Building the Kantorovich potential of four electrons on 8 sites of a triangular lattice

A finite lattice model has four electrons, at most one per site. Along two unit vectors at 60°, the sites are A (1,0), B (2,0), C (3,0), D (0,1), E (1,1), F (2,1), G (0,2), H (1,2):

   A B C
  D E F
   G H

The softened Coulomb pair energy 240/(r + 1) is rounded to w = 120, 88, 80, 66 at squared distances r² = 1, 3, 4, 7. The mean occupations are ρ = A 0.2, B 0.7, C 0.4, D 0.7, E 0.3, F 0.8, G 0.2, H 0.7. A plan is a mixture of configurations (lists of occupied sites) with these means, and V is the least mean repulsion of any plan. No quantum state with these occupations has less.

The pair energies are
    B   C   D   E   F   G   H
A 120  80 120 120  88  88  80
B     120  88 120 120  80  88
C          66  88 120  66  80
D             120  80 120  88
E                 120 120 120
F                      88 120
G                         120

Given any potential u on the sites, call a configuration's repulsion minus its sum of u its net energy. If c is the lowest of the 70 net energies, averaging gives V ≥ c + Σ u_i ρ_i. Start from u = 0. The lowest configurations are ACDH, ACGH, so V ≥ c = 80 + 120 + 80 + 66 + 80 + 88 = 514.

If every lowest configuration has at most k electrons in a set S, but ρ(S) > k, raising u on S by δ gains δ(ρ(S) − k), until a fuller configuration ties. Each step scans many sets for an S with a large gain. It lists the configurations that are lowest, then one that ties with them soonest and its present net energy.
1. S = ABDEFGH has ρ = 3.6 but gets 3 from ACDH, ACGH. ABGH has 4 there, at 576, so δ = 62. Now u = (62, 62, 0, 62, 62, 62, 62, 62), c = 328, V ≥ 551.2.
2. S = E has ρ = 0.3 but gets none from ABGH, ACDH, ACGH, ADFH, BDFG. ACEG has 1 there, at 562 − 62 − 62 − 62 = 376, so δ = 48. Now u = (62, 62, 0, 62, 110, 62, 62, 62), c = 328, V ≥ 565.6.
3. S = BCFH has ρ = 2.6 but gets at most 2 from ABGH, ACDH, ACEG, ACGH, ADFH, AEFG, BDEH, BDFG, CDEH. BDFH has 3 there, at 584 − 62 − 62 − 62 − 62 = 336, so δ = 8. Now u = (62, 70, 8, 62, 110, 70, 62, 70), c = 312, V ≥ 570.4.
4. S = BCEF has ρ = 2.2 but gets at most 2 from ABGH, ACDH, ACGH, ADFH, BDEH, BDFG, BDFH, CDEH. BDEF has 3 there, at 648 − 70 − 62 − 110 − 70 = 336, so δ = 24. Now u = (62, 94, 32, 62, 134, 94, 62, 70), c = 264, V ≥ 575.2.
5. S = ACF has ρ = 1.4 but gets at most 1 from BDEF, BDEH, BDFG, BDFH, BEFG, CDEH. ACEH has 2 there, at 568 − 62 − 32 − 134 − 70 = 270, so δ = 6. Now u = (68, 94, 38, 62, 134, 100, 62, 70), c = 258, V ≥ 577.6.
6. S = BC has ρ = 1.1 but gets 1 from ACEH, BDEF, BDFG, BDFH, BEFG, CDEH. BCDH has 2 there, at 530 − 94 − 38 − 62 − 70 = 266, so δ = 8. Now u = (68, 102, 46, 62, 134, 100, 62, 70), c = 250, V ≥ 578.4.
7. S = CF has ρ = 1.2 but gets 1 from ACEH, BCDH, BCEG, BDEF, BDFG, BDFH, BEFG, CDEH. CDEF has 2 there, at 594 − 46 − 62 − 134 − 100 = 252, so δ = 2. Now u = (68, 102, 48, 62, 134, 102, 62, 70), c = 248, V ≥ 578.8.
8. S = ABCF has ρ = 2.1 but gets at most 2 from ACEH, BCDH, BCEG, BDEF, BDFG, BDFH, BEFG, CDEF, CDEH. ABFG has 3 there, at 584 − 68 − 102 − 102 − 62 = 250, so δ = 2. Now u = (70, 104, 50, 62, 134, 104, 62, 70), c = 244, V ≥ 579.

The lowest configurations can now be mixed into ρ, and such a plan attains the bound:
probability | configuration | repulsion | sum of u
0.6 | BDFH | 88 + 120 + 88 + 80 + 88 + 120 = 584 | 340
0.1 | ACEH | 80 + 120 + 80 + 88 + 80 + 120 = 568 | 324
0.1 | ACFG | 80 + 88 + 88 + 120 + 66 + 88 = 530 | 286
0.1 | BCEG | 120 + 120 + 80 + 88 + 66 + 120 = 594 | 350
0.1 | CDEF | 66 + 88 + 120 + 120 + 80 + 120 = 594 | 350
Hence V = 0.6·584 + 0.1·568 + 0.1·530 + 0.1·594 + 0.1·594 = 579, which is 104.76 below the mean field, Σ_{i<j} w_ij ρ_i ρ_j = 683.76. Relative to that 104.76, the gap was 62% initially, 13% after step 2, 3.6% after step 4, 0.57% after step 6 and 0.19% after step 7.